Lattice gas on a chain with the infinite-range repulsion 216/r³, altered at short range

Each site of an infinite chain holds at most one classical particle, and every pair at distance r costs V(r) = 216/r³, except that V(1) = 8 and V(4) = 8. Bound the least energy per site, E₀, over all configurations of density θ = 1/5, 1/4, 5/7 or 3/4.

Bounds, including those on the terms of a sum, are rounded outwards (lower ones down, upper ones up) after allowing for numerical error, so even a round value can move by one in the last place. Gaps come from the printed bounds.

Number the particles along the chain. The distance from one to its k-th successor is an integer with mean k/θ. If a potential U is convex, Jensen's inequality says that it costs least when that distance takes only the two nearest integers. Summing over k gives Hubbard's lower bound.

Here V = 8, 27, 8, 8, 1.728, 1, … is not convex, as its second difference is −38 at r = 2 and −6.272 at r = 4. The greatest convex U below V differs from it in U(2) = 6.432, U(3) = 4.864 and U(4) = 3.296.

Another bound treats distances below R exactly, by a linear program over the frequencies of R-site windows. The positive tail can be dropped, or kept as a convex potential by extending it linearly inwards. For R = 5 the extension is 116/25, 3.912, 3.184 and 2.456 at r = 1, 2, 3 and 4, which leaves 84/25, 23.088, 4.816 and 5.544 for the windows. Hubbard's bound on the convex part is then added to theirs.

At θ = 1/5, k = 1 costs at least U(5) = 1.728 per particle. Each further step in k adds 5 to the distances, and all those terms add at least 0.34915. The sum, times θ, gives E₀ ≥ 0.41543. Particles at ⌊k/θ⌋ repeat 10000 and have just these distances, at all of which U = V, so they are a ground state, and the same series, rounded up, gives E₀ ≤ 0.41544.

At θ = 1/4, k = 1 costs at least U(4) = 3.296 per particle. Each further step in k adds 4 to the distances, and all those terms add at least 0.6819. The sum, times θ, gives E₀ ≥ 0.9944. The most even pattern, 1000 repeated, has E ≤ 2.1705. Repeating 1100001000010000 does better, with E ≤ 1.0449. So Hubbard's bound leaves a gap of 4.8% of that energy. The table gives the lower bounds from windows, with their gaps.

R | tail dropped | tail kept
5 | 0.5000 (52%) | 0.9944 (4.8%)
6 | 0.7999 (23%) | 0.9944 (4.8%)
8 | 0.9489 (9.2%) | 1.0353 (0.92%)
10 | 0.9489 (9.2%) | 1.0410 (0.37%)

So 1.0410 ≤ E₀ ≤ 1.0449.

At θ = 5/7, k = 1 to 5 cost at least (3U(1) + 2U(2))/5 = 7.3728, (U(2) + 4U(3))/5 = 5.1776, (4U(4) + U(5))/5 = 2.9824, (2U(5) + 3U(6))/5 = 1.2912 and U(7) ≥ 0.6297 per particle. Each further 5 in k adds 7 to the distances, and all those terms add at least 1.3033. The sum, times θ, gives E₀ ≥ 13.397. The most even pattern, 1110110 repeated, has E ≤ 26.693. Domains that repeat 11110111100111100 on 17/28 and 11110111100 on 11/28 of the chain do better, with E ≤ 25.636. So Hubbard's bound leaves a gap of 48%.

R | tail dropped | tail kept
5 | 22.714 (11%) | 25.572 (0.25%)
6 | 23.740 (7.4%) | 25.572 (0.25%)
8 | 24.698 (3.7%) | 25.622 (0.055%)
10 | 25.006 (2.5%) | 25.631 (0.020%)

So 25.631 ≤ E₀ ≤ 25.636.

At θ = 3/4, k = 1 to 3 cost at least (2U(1) + U(2))/3 ≥ 7.4773, (U(2) + 2U(3))/3 ≥ 5.3866 and U(4) = 3.296 per particle. Each further 3 in k adds 4 to the distances, and all those terms add at least 3.7401. The sum, times θ, gives E₀ ≥ 14.925. The most even pattern, 1110 repeated, has E ≤ 30.306. Repeating 1111011110111100 does better, with E ≤ 29.180. So Hubbard's bound leaves a gap of 49%.

R | tail dropped | tail kept
5 | 26.000 (11%) | 29.129 (0.17%)
6 | 27.163 (6.9%) | 29.129 (0.17%)
8 | 28.127 (3.6%) | 29.170 (0.034%)
10 | 28.486 (2.4%) | 29.175 (0.017%)

So 29.175 ≤ E₀ ≤ 29.180.

The linear programs took 0.5 s.